Casimir bounds for spins 1/2 on a 12-site fragment of the honeycomb lattice

All 12 sites have spin s = 1/2. H = Σ J Sᵢ·Sⱼ over 12 bonds:
J = 1 on 1–2, 1–4, 3–4, 3–6, 4–7, 5–6, 6–8, 7–9, 8–9, 8–11, 9–12, 10–11
Bound E₀, the lowest of its 4096 energies, by splitting H into solvable pieces.

Bounds are rounded outwards (lower ones down, upper ones up). Gaps, the slack and its shares come from the printed numbers.

If H is a sum of pieces, E₀ is at least the sum of their lowest eigenvalues. S(A) sums the spins on the sites A, so S(A)² = Σ s(s+1) + 2Σ Sᵢ·Sⱼ. Two such spins of sizes a and b, coupled to c (written a ⊗ b → c), have S(A)·S(B) = [c(c+1) − a(a+1) − b(b+1)]/2. Images are under (3 7)(5 12)(6 9).

Minimizing each bond, E₀ ≥ −12×(1/2)×(1/2 + 1) = −9. That would need S₄·S(1,3,7) = −3×0.75 = −2.25, below its minimum −1.25.

A star is a site with some of its neighbours. A linear program shares the couplings among stars:
  S₆·S(3,5,8) ≥ −(1/2)×(3/2 + 1) = −1.25; likewise S₉·S(7,8,12)
  S₁·S(2,4) ≥ −(1/2)×(1 + 1) = −1
  S₄·S(3,7) ≥ −(1/2)×(1 + 1) = −1
  S₁₁·S(8,10) ≥ −(1/2)×(1 + 1) = −1
So E₀ ≥ −2×1.25 − 1 − 1 − 1 = −5.5.

Any state's mean energy bounds E₀ from above. A collinear state with 2, 4, 6, 9, 11 down satisfies every bond and gives −12×0.25 = −3. In a coupled state Sᵢ acts as gᵢS(A) (projection theorem), with g = 1 at first. Joining A to B adds the energy K times the product S(A)·S(B), where K = Σ J gᵢgⱼ over the bonds between them:
  Align S(3,7) to 1: g = 1/2.
  Align S(8,12) to 1: g = 1/2.
  S₁ with S₂, 1/2 ⊗ 1/2 → 0: product (0 − 0.75 − 0.75)/2 = −0.75, K = 1, energy −0.75.
  S(3,7) with S₄, 1 ⊗ 1/2 → 1/2: product (0.75 − 2 − 0.75)/2 = −1, K = 2×1×(1/2) = 1, energy −1; g scales by (2 − 1)/0.75 = 4/3 and −1/3.
  S(3,4,7) with S(8,12), 1/2 ⊗ 1 → 3/2: product (3.75 − 0.75 − 2)/2 = 0.5, K = 0, energy 0; g scales by (0.75 + 0.5)/3.75 = 1/3 and 2/3.
  S(3,4,7,8,12) with S₉, 3/2 ⊗ 1/2 → 1: product (2 − 3.75 − 0.75)/2 = −1.25, K = 1×(2/9) + 2×1×(1/3) = 8/9, energy −10/9; g scales by (3.75 − 1.25)/2 = 5/4 and −1/4.
  S₁₀ with S₁₁, 1/2 ⊗ 1/2 → 0: product (0 − 0.75 − 0.75)/2 = −0.75, K = 1, energy −0.75.
  S(3,4,7,8,9,12) with S₅, 1 ⊗ 1/2 → 3/2: product (3.75 − 2 − 0.75)/2 = 0.5, K = 0, energy 0; g scales by (2 + 0.5)/3.75 = 2/3 and 1/3.
  S(3,4,5,7,8,9,12) with S₆, 3/2 ⊗ 1/2 → 1: product (2 − 3.75 − 0.75)/2 = −1.25, K = 1×(5/27) + 1×(1/3) + 1×(5/18) = 43/54, energy −215/216.
So E₀ ≤ −2×0.75 − 1 − 10/9 − 215/216 = −995/216, with S = 1 carried by S(3…9,12).

method | certified E₀ | relative gap to −5.0801
12 bonds | ≥ −9.0000 | 77%
+ 20 stars | ≥ −5.5000 | 8.3%
+ mixtures of S(A)², S(B)², S(A)·S(B) on pairs, ≤ 6 connected sites, stars or bicliques (0.2 s) | ≥ −5.5000 | 8.3%
SDP, ⟨O†O⟩ ≥ 0 for O linear in the spins (42 moments, <0.1 s) | ≥ −9.0001 | 77%
SDP, O quadratic (834 moments, 0.7 s) | ≥ −5.1149 | 0.69%
collinear | ≤ −3.0000 | 41%
coupled | ≤ −4.6064 | 9.3%
diagonalization (blocks ≤ 297, <0.1 s) | −5.0802 to −5.0801 | 0

Uncertified ⟨Sᵢ·Sⱼ⟩, averaged over images, in the ground state (coupled state in brackets): −0.682 (−0.750) on 1–2, −0.239 (0.000) on 1–4, −0.437 (−0.500) on 3–4, −0.349 (−0.255) on 3–6, −0.499 (−0.417) on 5–6, −0.323 (−0.382) on 6–8, −0.319 (0.000) on 8–11, −0.625 (−0.750) on 10–11. The last split's slack, −5.0801 + 5.5 = 0.4199, divides among its pieces by how far their means in that state (from unrounded correlations) exceed their minima:
piece | mean | minimum | share with images
S₆·S(3,5,8) | −1.171 | −1.25 | 38%
S₄·S(3,7) | −0.873 | −1 | 30%
S₁·S(2,4) | −0.920 | −1 | 19%
S₁₁·S(8,10) | −0.944 | −1 | 13%

Diagonalization finds S = 1 for the ground state. It puts other total spins, led by 0, above −4.7028, so at least 0.3773 higher.